Barta's bound for the XY model on a 12-site fragment of the face-centred cubic lattice

For 12 spins 1/2, H = Σ (−SᵢˣSⱼˣ − SᵢʸSⱼʸ) over 23 bonds: 1–3, 1–6, 2–5, 2–7, 3–6, 3–8, 3–10, 4–6, 4–7, 4–10, 4–11, 4–12, 5–7, 5–9, 5–11, 6–10, 6–12, 7–11, 7–12, 8–10, 9–11, 10–12, 11–12. Bound the lowest energy E with total Sᶻ = 0, and the step from E to the lowest energy with Sᶻ = 1.

Bounds are rounded outwards (lower ones down, upper ones up) unless marked “about”, and the stars' minima are rounded down. Errors and the step's range come from the printed bounds.

Every exchange element is −1/2, though the graph has odd loops, so E ≥ min Hψ/ψ for any ψ > 0 on the 924 configurations with 6 spins down. If a counts antiparallel bonds, ψ = 1 has Hψ/ψ = −0.5a. As a is at most 16 and averages 23×2×6×6/(12×11) = 138/11, −8 ≤ E ≤ −6.272.

Take ψ = tᵃ with t = 1.1. Exchanging an antiparallel bond's spins adds −½t^(the change in a) to the diagonal energy. The worst configuration at each a:
a | configurations | down spins of the worst | Hψ/ψ
16 | 22 | {3,5,6,7,10,11} | −½(4 + 4t⁻¹ + 8t⁻²) ≥ −7.124
15 | 128 | {1,4…8} | −½(9 + 4t⁻¹ + 2t⁻²) ≥ −7.145
14 | 168 | {1,2,4,6,8,9} | −½(t² + 2t + 7 + 2t⁻¹ + 2t⁻²) ≥ −6.941
13 | 204 | {2,3,4,6,9,10} | −½(4t² + 4t + 5) ≥ −7.120
12 | 168 | {2,3,5,6,9,10} | −½(4t³ + 4t² + 2 + 2t⁻¹) ≥ −6.992
11 | 80 | {2,3,5,6,8,9} | −½(4t³ + 2t² + 2t + 1 + t⁻² + t⁻³) ≥ −6.261
10 | 80 | {1,2,3,5,6,7} | −½(2t³ + 8t²) ≥ −6.171
9 | 56 | {1,2,3,5,7,8} | −½(2t⁴ + 5t³ + 2t²) ≥ −6.002
8 | 6 | {1,2,3,5,8,9} | −½(8t³) ≥ −5.324
6 | 8 | {1,2,3,6,8,10} | −½(4t⁴ + t³ + t²) ≥ −4.199
5 | 4 | {1,3,4,6,8,10} | −½(4t⁴ + 1) ≥ −3.429
So E ≥ −7.145. Raising t worsens the row a = 13, and lowering it a = 15. Numerically, those values of a hold 22% and 27% of the true state's weight.

For comparison, a star of d bonds with Sᶻ = m has its lowest level at −Δ/4 − ½√((d+1)²/4 + (Δ² − 1)m²) if |m| ≤ (d − 1)/2, where Δ = 0 is the zz coupling. Its polarized states, at Δd/4, lie higher. H is half the sum of the stars of 2, 4 and 5 bonds around every site, with the minima −½√(1.5² − 1×0.5²), −½√(2.5² − 1×0.5²) and −6/4, so E ≥ ½(−4×0.708 − 2×1.225 − 6×1.5) = −7.141.

The eigenvector certifies −6.62076 ≤ E ≤ −6.62075. Barta's and Rayleigh's bounds, each optimized, with parameters counted after symmetry and errors relative to that upper end:
  tᵃ (1 parameter): −7.137 (7.8%) and −6.557 (0.96%)
  a factor per bond (6 parameters): −6.902 (4.2%) and −6.582 (0.59%)
  + pairs at distance 2 (10 parameters): −6.673 (0.79%) and −6.62031 (0.0066%)
  + all pairs (12 parameters): −6.654 (0.50%) and −6.62050 (0.0038%)
Rayleigh's best t is about 1.173, and at its unrounded value Barta's bound is about −7.8.

With 5 spins down, such functions give [−6.521, −6.46926]. So by them alone the step lies between −6.521 + 6.6205 = 0.0995 and −6.46926 + 6.654 = 0.18474. That sector's eigenvector certifies [−6.46958, −6.46957], and the two eigenvectors narrow the difference to [0.15117, 0.15119].